A moment hierarchy for spins 1 and 5/2 on a triakis tetrahedron with a bridging site beside each edge

Sites 1…8 have spin s = 5/2; sites 9…26 have spin s = 1. H = Σ J Sᵢ·Sⱼ over 54 bonds:
J = 2 on 1–9, 1–10, 1–11, 2–9, 2–12, 2–13, 2–14, 2–15, 2–16, 3–12, 3–17, 3–18, 4–10, 4–13, 4–17, 4–19, 4–20, 4–21, 5–19, 5–22, 5–23, 6–14, 6–18, 6–20, 6–22, 6–24, 6–25, 7–11, 7–15, 7–21, 7–23, 7–24, 7–26, 8–16, 8–25, 8–26
J = 1 on the path 1–2–…–8, 1–4, 1–7, 2–4, 2–6, 2–7, 2–8, 3–6, 4–6, 4–7, 5–7, 6–8
It has 6.5×10¹⁴ states and 24 site symmetries. Enclose its ground-state energy E₀.

Bounds are rounded outwards (lower ones down, upper ones up). Gaps and percentages come from the printed bounds.

Luttinger–Tisza. As a matrix, J + diag(μ) ⪰ 0 for μ = 2.77 on {1,3,5,8}, 5.3 on {2,4,6,7}, 4.59 on {9,10,11,12,16,17,18,19,22,23,25,26} and 5.09 on {13,14,15,20,21,24}. Then H + ½Σ μSᵢ² is a sum of squares, and E₀ ≥ −½Σ μ s(s+1) = −½(4×2.77×8.75 + 4×5.3×8.75 + 12×4.59×2 + 6×5.09×2) ≥ −226.85. With s² instead, unentangled states have ⟨H⟩ ≥ −143.69.

Or split H into solvable pieces and their symmetry images, and add up the minima. S(A) sums the spins on the sites A:
  0.25 S(1,2,4,7)² ≥ 0; likewise S(2,3,4,6)², S(2,6,7,8)² and S(4,5,6,7)²
  0.25 S(1,2,9)² ≥ 0 [12 images]
  1.5 S₉·S(1,2) ≥ −1.5×1×(5 + 1) = −9 [12 images]
  2 S₁₃·S(2,4) ≥ −2×1×(5 + 1) = −12; likewise S₁₄·S(2,6), S₁₅·S(2,7), S₂₀·S(4,6), S₂₁·S(4,7) and S₂₄·S(6,7)
Pairs in several pieces get their full J: 2×0.5 = 1 on 1–2, 2–4; 1.5 + 0.5 = 2 on 1–9, 2–9 (and pairs equivalent by symmetry). Subtract the squares' s(s+1) terms, 10×8.75 + 3×2 = 93.5. So E₀ ≥ −12×9 − 6×12 − 93.5 = −273.5.

Matrix-product states of spin 0 keeping 10, 30, 100 and 300 multiplets (81 s) certify E₀ ≤ −153.53, −159.62, −164.46 and −165.41. From below, minimize ⟨H⟩ over moments that obey ⟨O†O⟩ ≥ 0 for O in a growing span of operators, and two commutator conditions that any ground state meets. Quadratics are Sᵢ·Sⱼ, Sᵢ×Sⱼ and the symmetric traceless tensors SᵢᵃSⱼᵇ (also with i = j). Gaps are relative to the best trial energy, −165.41:
  the identity and the 26 spins, which is Luttinger–Tisza with the best μ (25 moments, <0.1 s): E₀ ≥ −226.71, gap 37%
  + quadratics on the 54 bonds (294 moments, 0.1 s): E₀ ≥ −181.12, gap 9.5%
  + quadratics on 232 pairs within distance 2 (2104 moments, 10 s): E₀ ≥ −176.51, gap 6.7%
  + quadratics on all 325 pairs (2477 moments, 24 s): E₀ ≥ −176.19, gap 6.5%
  + ⟨[H, Sᵢ·Sⱼ×Sₖ]⟩ = 0 (2477 moments, 19 s): E₀ ≥ −175.90, gap 6.3%
  + ⟨[O†, [H, O]]⟩ ≥ 0 (2477 moments, 66 s): E₀ ≥ −174.38, gap 5.4%
So −6.707 ≤ E₀/26 ≤ −6.361. Entanglement gains at least −143.69 + 165.41 = 21.72, and the enclosure's width, 8.97, is 41% of that.

The quadratics gain 50.52 in reaching −176.19. That bound falls to −183.51 (14% of the gain lost) without Sᵢ·Sⱼ, falls to −212.05 (71% of the gain lost) without Sᵢ×Sⱼ and falls to −176.36 (under 1% of the gain lost) without the tensors.

Uncertified mean ⟨Sᵢ·Sⱼ⟩ in the last relaxation (trial state in brackets), for 76 of the 325 pairs:
  distance 1: −2.40 (−1.96) on 12 pairs like 1–2, −2.22 (−2.18) on 12 pairs like 1–9, −1.17 (−1.98) on 6 pairs like 2–4, −1.56 (−1.48) on 12 pairs like 2–9, −1.99 (−1.76) on 12 pairs like 2–13
  distance 2: 1.80 (−1.51) on 6 pairs like 1–3, 1.38 (4.90) on 4 pairs like 1–6
  distance 3: −1.17 (−1.03) on 12 pairs like 1–18
The pieces' gap of 65% arises as the trial state's unrounded correlations give 0.25 S(1,2,4,7)² ≈ 2.8 against 0, 0.25 S(1,2,9)² ≈ 2.1 against 0, 1.5 S₉·S(1,2) ≈ −5.5 against −9 and 2 S₁₃·S(2,4) ≈ −7.0 against −12.

With ⟨H⟩ at most the trial energy, quadratics and commutators certify that in any ground state ⟨Sᵢ·Sⱼ⟩, averaged over the 12 pairs like 1–2, is in [−4.38, 0.49], which leaves its sign open. Likewise S(S+1) ≤ 102.8, so the total spin is at most 9.